Exactly solvable pieces for the spin-1/2 Heisenberg model on the star lattice with centred dodecagons, J = (1, 1, 1/2)

Spins 1/2 sit on the infinite star lattice with centred dodecagons. Its 2D cell has seven sites (A, B1 to B6), and B5(1,−1) is B5 shifted by (1,−1) cells. Each cell's 21 bonds form three symmetry classes:
class 1, J₁ = 1: B1–B2, B1–B3, B2–B3, B4–B5, B4–B6, B5–B6 (making triangles)
class 2, J₂ = 1: B1–B5(1,−1), B2–B4, B3–B6(1,0) (making dimers)
class 3, J₃ = 1/2: A–B1(0,1), A–B1(−1,1), A–B2, A–B2(0,1), A–B3, A–B3(−1,1), A–B4, A–B4(0,1), A–B5, A–B5(1,0), A–B6(1,0), A–B6(0,1) (spokes, making a connected net)
H = Σ J Sᵢ·Sⱼ counts each bond once, with ħ = 1. Bound the ground-state energy per site, e.

Decimal bounds are rounded outwards (lower ones down, upper ones up). Gaps and percentages come from the printed numbers.

Let cₖ be the mean of ⟨S·S⟩ over class k. The classes have 6/7, 3/7 and 12/7 bonds per site, so e = (6/7)c₁ + (3/7)c₂ + (6/7)c₃. An operator inequality on a small piece, averaged over its symmetry copies, constrains c₁, c₂ and c₃ in any state. Minimizing e under such constraints gives a lower bound. A piece's sites are numbered as listed, and a sum of spins shares its letter with its quantum number.

Single bonds allow −3/4 ≤ c₁, c₂, c₃ ≤ 1/4, so e ≥ −45/28, with the optimum c = (−3/4, −3/4, −3/4).

Stars.
(a) On the five-arm star {B1, B2, B3, A(0,−1), A(1,−1), B5(1,−1)}, K = S₂+…+S₆ and T = S₁+K give S₁·K = (1/2)T(T+1) − (1/2)K(K+1) − 3/8, with minimum −7/4 at (K, T) = (5/2, 2) (next −5/4 at (3/2, 1), then −3/4 at (1/2, 0)). Its bonds 1–2, 1–3 (class 1), 1–6 (class 2) and 1–4, 1–5 (class 3) give 2c₁ + c₂ + 2c₃ ≥ −7/4, which the last optimum's −15/4 violates.
By (a), e = (3/7)(2c₁ + c₂ + 2c₃) ≥ −3/4, now at c = (−1/4, −3/4, −1/4).

Simplices.
(b) On the triangle {A, B1(0,1), B5(1,0)}, T = S₁+S₂+S₃ gives S₁·S₂ + S₁·S₃ + S₂·S₃ = (1/2)T(T+1) − 9/8, with minimum −3/4 at T = 1/2 (next 3/4 at 3/2). Its bonds 2–3 (class 2) and 1–2, 1–3 (class 3) give c₂ + 2c₃ ≥ −3/4, which the last optimum's −5/4 violates.
(c) The triangle {B1, B2, B3} has the levels of (b). Its three bonds of class 1 give 3c₁ ≥ −3/4, which the last optimum's −3/4 just meets.
By (b) and (c), e = (3/7)(c₂ + 2c₃) + (2/7)(3c₁) ≥ −9/28 − 3/14 = −15/28, now at c = (−1/4, −1/4, −1/4).

Complete multipartite pieces.
(d) On the square {A, B1, B2, B3} (opposite corners first), K = S₁+S₂, L = S₃+S₄ and T = K+L give K·L = (1/2)T(T+1) − (1/2)L(L+1) − (1/2)K(K+1), with minimum −2 at (K, L, T) = (1, 1, 0) (next −1 at (1, 1, 1)). Its bonds 2–3, 2–4 (class 1) and 1–3, 1–4 (class 3) give 2c₁ + 2c₃ ≥ −2, which the last optimum's −1 satisfies.
They gain nothing, as c = (−1/4, −1/4, −1/4) still satisfies all 3 inequalities kept for these pieces. The others are c₁ + c₂ + 2c₃ ≥ −2, from equal weights on the square {A, B2, B3, B4} (opposite corners first); and 4c₃ ≥ −2, from equal weights on the square {A, A(1,0), B1(0,1), B5(1,0)} (opposite corners first).

Pieces with weighted inner bonds gain nothing, as c = (−1/4, −1/4, −1/4) still satisfies all 60 inequalities kept for these pieces, which aren't listed here.

Trial states give upper bounds.
Point the spins in a plane, with A at 0°, B1 at 0°, B2 at 120°, B3 at 240°, B4 at 255°, B5 at 135°, B6 at 30°, and turn them by 75° and 30° per cell along the two axes. Then c₁ = (1/24)cos 105° + (1/6)cos 120° + (1/24)cos 135°, c₂ = (1/6)cos 135° + (1/12)cos 180° and c₃ = (1/48)cos 30° + (1/48)cos 45° + (1/48)cos 60° + (1/48)cos 75° + (1/24)cos 105° + (1/24)cos 120° + (1/48)cos 135° + (1/24)cos 150° + (1/48)cos 165°, so e ≤ −0.2384.
Or isolate the braced squares {A, B3(−1,1), B6(0,1), B1(−1,1)} and {A(0,1), B4(0,1), B2(0,1), B5(0,1)} and the bonds {B1, B3}, {B2, B4} and {B5, B6}, repeated by (1,0) and (1,−2). Rotation-averaged ground states make all other bonds vanish. On {A, B3(−1,1), B6(0,1), B1(−1,1)}, K = S₃+S₄, L = S₂+K and T = S₁+L give (1/2)S₁·L + S₂·K = (1/4)T(T+1) + (1/4)L(L+1) − (1/2)K(K+1) − 9/16, with minimum −11/8 at (K, L, T) = (1, 1/2, 0). So e ≤ (−2 × 11/8 − 3 × 3/4)/14 = −5/14 < −0.3571.

Each row keeps the pieces above it, except in the last column. Gaps run from the exact fractions above to the −5/14 of the product of pieces, relative to its magnitude.
pieces added | inequalities kept for these pieces (the strongest for each left side) | e ≥ | gap | e ≥ from these and single bonds
single bonds | 6 | −1.6072 | 350% | −1.6072
stars | 13 | −0.7500 | 110% | −0.7500
simplices | 3 | −0.5358 | 50% | −0.5358
complete multipartite pieces | 3 | −0.5358 | 50% | −1.1786
pieces with weighted inner bonds | 60 | −0.5358 | 50% | −0.5358
The last column also rests on:
  2c₂ + 4c₃ ≥ −3/2, from weights 2 (3–4) and 1 (1–3, 1–4, 2–3, 2–4) on the braced square {A, A(1,0), B1(0,1), B5(1,0)}
  3c₁ + c₂ + 2c₃ ≥ −3/2, from weights 1 (1–2, 1–3, 1–4, 1–5, 2–3, 4–5) on the bow tie {B1, B2, B3, A(0,−1), B5(1,−1)}
  for complete multipartite pieces, e = (3/7)c₂ + (3/7)(2c₁ + 2c₃) ≥ −9/28 − 6/7 = −33/28
  for pieces with weighted inner bonds, e = (1/14)(2c₂ + 4c₃) + (2/7)(3c₁ + c₂ + 2c₃) ≥ −3/28 − 3/7 = −15/28
Of the inequalities kept in all rows together, 71 aren't printed above, as no bound in the table needs them.

So −0.5358 ≤ e ≤ −0.3571. With e ≤ −5/14, single bonds and the lettered inequalities force −0.250 ≤ c₁ ≤ −0.041; −0.500 ≤ c₃ ≤ 0.209.

Varying J₂ alone also uses:
  c₁ + 2c₃ ≥ −3/4, from equal weights on the triangle {B1, B2, A(0,−1)}
  5c₁ + 2c₂ ≥ −9/4, from weights 2 (1–2, 1–3, 1–4) and 1 (3–4) on the tailed triangle {B1, B5(1,−1), B2, B3}
  5c₁ + 2c₂ + 3c₃ ≥ −5/2, from weights 2 (1–2, 1–3, 1–4, 1–5) and 1 (2–3, 4–5) on the bow tie {B1, B2, B3, A(0,−1), B5(1,−1)}
The bound is then a broken line:
J₂ | optimal c | e ≥
0 to 6/5 | (−1/4, −1/4, −1/4) | −3/7 − (3/28)J₂
6/5 to 9/5 | (−13/60, −7/12, −1/12) | −9/35 − (1/4)J₂
9/5 to 2 | (−3/20, −3/4, 0) | −9/70 − (9/28)J₂